Is there a complete gap above band 2 of a rectangular lattice with plane group pg?

An atom in the infinite continuum has H = −∇² + V with

V = −2 cos x − 3 sin x cos y − 1.5 cos x sin 2y.

The coordinates are the phases bᵢ·r of the cell's reciprocal basis, so ∇² = ∂x² + 0.75∂y², with energies in units of ħ²b₁²/2m. Reciprocal vectors G = (h, j) have integer entries, and |G|² = h² + 0.75j². Bound Δ = min E₃(k) − max E₂(k), over the whole Brillouin zone of the primitive cell.

Bounds are rounded outwards (lower ones down, upper ones up), and squared distances are rounded up. Percentages and bounds on Δ come from the printed numbers, unless marked “before rounding” or “by slope”.

Term by term V ≥ −(2×1 + 3×1 + 1.5×1) = −6.5, and subdividing the cell proves V ≥ v = −4.21. Treated as separate oscillators (uncertified), the wells give Δ ≈ 2.3.

well at (in units of π) | per primitive cell | V | curvatures κ | quanta √(2κ) | lowest level
(0.20, 0.18) | 2 | −4.21 | 2.55, 6.08 | 2.26, 3.49 | −1.34

Symmetry and time reversal leave 1/4 of the zone, a quadrilateral with corners Γ = (0, 0), Y = (0, 1/2), X = (1/2, 0) and S = (1/2, 1/2), where |k|² ≤ 7/16. Plane waves up to a cutoff give upper bounds. On the rest H(k) ≥ d(G) = (|G| − |k|max)² − 4.21. If every d exceeds −0.1, subtracting Σ V|G⟩⟨G|V/(d + 0.1) over them (Schur) gives a lower matrix, whose levels below −0.1 are lower bounds at every k. Where a coarse search puts the edges, the two matrices give:

G² up to | waves | least d | E₂ at Γ | E₃ at Γ
3 | 11 | (√4 − 0.661)² − 4.21 ≈ −2.4 | ≤ −1.23, no lower bound | ≤ −0.16, no lower bound
6.75 | 23 | (√7 − 0.661)² − 4.21 ≈ −0.3 | ≤ −1.53, no lower bound | ≤ −0.46, no lower bound
13 | 51 | (√15.75 − 0.661)² − 4.21 ≈ 6.7 | [−1.6227, −1.6191] | [−0.5274, −0.5242]
27 | 95 | (√27.75 − 0.661)² − 4.21 ≈ 17.0 | [−1.62061, −1.62059] | [−0.52561, −0.52559]

With 95 waves, the symmetry points and corners show that Δ ≤ −0.52 + 1.63 = 1.11:

k | levels for V = 0 | lower bands, roughly | E₂ | E₃
Γ | 0, 3/4 (×2) | −1.8 | [−1.63, −1.62] | [−0.53, −0.52]
Y | 3/16 (×2), 19/16 (×4) | −1.7 | [−1.75, −1.74] | [−0.23, −0.22]
X | 1/4 (×2), 1 (×4) | −1.8 | [−1.63, −1.62] | [−0.53, −0.52]
S | 7/16 (×4) | −1.7 | [−1.75, −1.74] | [−0.24, −0.23]

In between, use that H(k) − |k|² is affine in k. Cut the domain into six cells and freeze the two lowest states of each centre. Their top Ritz value is at least E₂ and convex in k, so the corners prove E₂ ≤ −1.54:

corners | top Ritz value there
Γ, (0, 1/4), (1/4, 1/4) | −1.57, −1.64, −1.62
Γ, X, (1/4, 1/4) | −1.54, −1.54, −1.62
(0, 1/4), Y, (1/4, 1/4) | −1.64, −1.71, −1.62
(1/4, 1/4), Y, S | −1.63, −1.67, −1.66
(1/4, 1/4), X, (1/2, 1/4) | −1.62, −1.57, −1.64
(1/4, 1/4), (1/2, 1/4), S | −1.62, −1.64, −1.71

For E₃, cut the domain afresh, and in each cell add to the lower matrix a large multiple of the projector on the centre's two lowest states. That has rank two, so the least eigenvalue μ is still at most E₃. For any point c, μ − |k − c|² is concave in k, so its least value at the corners bounds the whole cell. With rounded entries this gives E₃ ≥ −0.60:

corners | μ there | c | squared distance to c | least difference
Γ, (0, 1/4), (1/4, 1/4) | −0.56, −0.45, −0.46 | (0.01, 0.01) | 0.01, 0.05, 0.11 | −0.57
Γ, (1/4, 0), (1/4, 1/4) | −0.54, −0.54, −0.48 | (0.12, 0) | 0.02, 0.02, 0.07 | −0.56
(0, 1/4), Y, (1/4, 1/4) | −0.45, −0.25, −0.46 | (0.14, 0.25) | 0.02, 0.07, 0.02 | −0.48
(1/4, 0), X, (1/4, 1/4) | −0.54, −0.54, −0.48 | (0.38, 0) | 0.02, 0.02, 0.07 | −0.56
(1/4, 1/4), Y, S | −0.46, −0.27, −0.29 | (1/4, 1/4) | 0, 0.11, 0.11 | −0.46
(1/4, 1/4), X, S | −0.45, −0.60, −0.29 | X | 0.11, 0, 0.19 | −0.60

Conversely, E₂ ≥ −1.62061 at Γ and E₃ ≤ −0.52559 there too, so Δ ≤ 1.09502. The slack is the distance to that, as a share of its size. Now bisect the worst cell repeatedly, each half keeping its parent's bound if that is better. Here the corner values and distances aren't rounded. For comparison, the last column uses only that √(E + 4.21) has slope at most 1 in k, with at least as many cells.

cells | max E₂ ≤ | min E₃ ≥ | Δ ≥ | slack | time | Δ ≥, by slope
2 + 2 | −1.46 | −0.65 | 0.81 | 26% | 27 ms | −1.42
6 + 6 | −1.54 | −0.60 | 0.94 | 14% | 0.1 s | −0.42
24 + 24 | −1.612 | −0.533 | 1.079 | 1.5% | 0.4 s | 0.34
100 + 100 | −1.62051 | −0.52590 | 1.09461 | 0.037% | 2.0 s | 0.77
100 + 400 | −1.62051 | −0.52561 | 1.09490 | 0.011% | 5.9 s | 0.95

So 1.09490 ≤ Δ ≤ 1.09502, and the gap is complete. Before rounding, the cutoff's uncertainty in the two levels behind the upper bound makes up 28% of this interval. Discarding the cells whose bounds rule them out puts the maximum within 0.15 of Γ, up to symmetry. The oscillator estimate is about 2.1 times the gap.

The same proof at other depths gives:

V scaled by | max E₂ | min E₃ | Δ
0.25 | [0.36, 0.37] | [0.56, 0.57] | [0.19, 0.21]
0.5 | [−0.24, −0.23] | [0.30, 0.31] | [0.53, 0.55]
0.75 | [−0.91, −0.90] | [−0.10, −0.08] | [0.80, 0.83]
1 | [−1.62061, −1.62051] | [−0.52561, −0.52559] | [1.09490, 1.09502]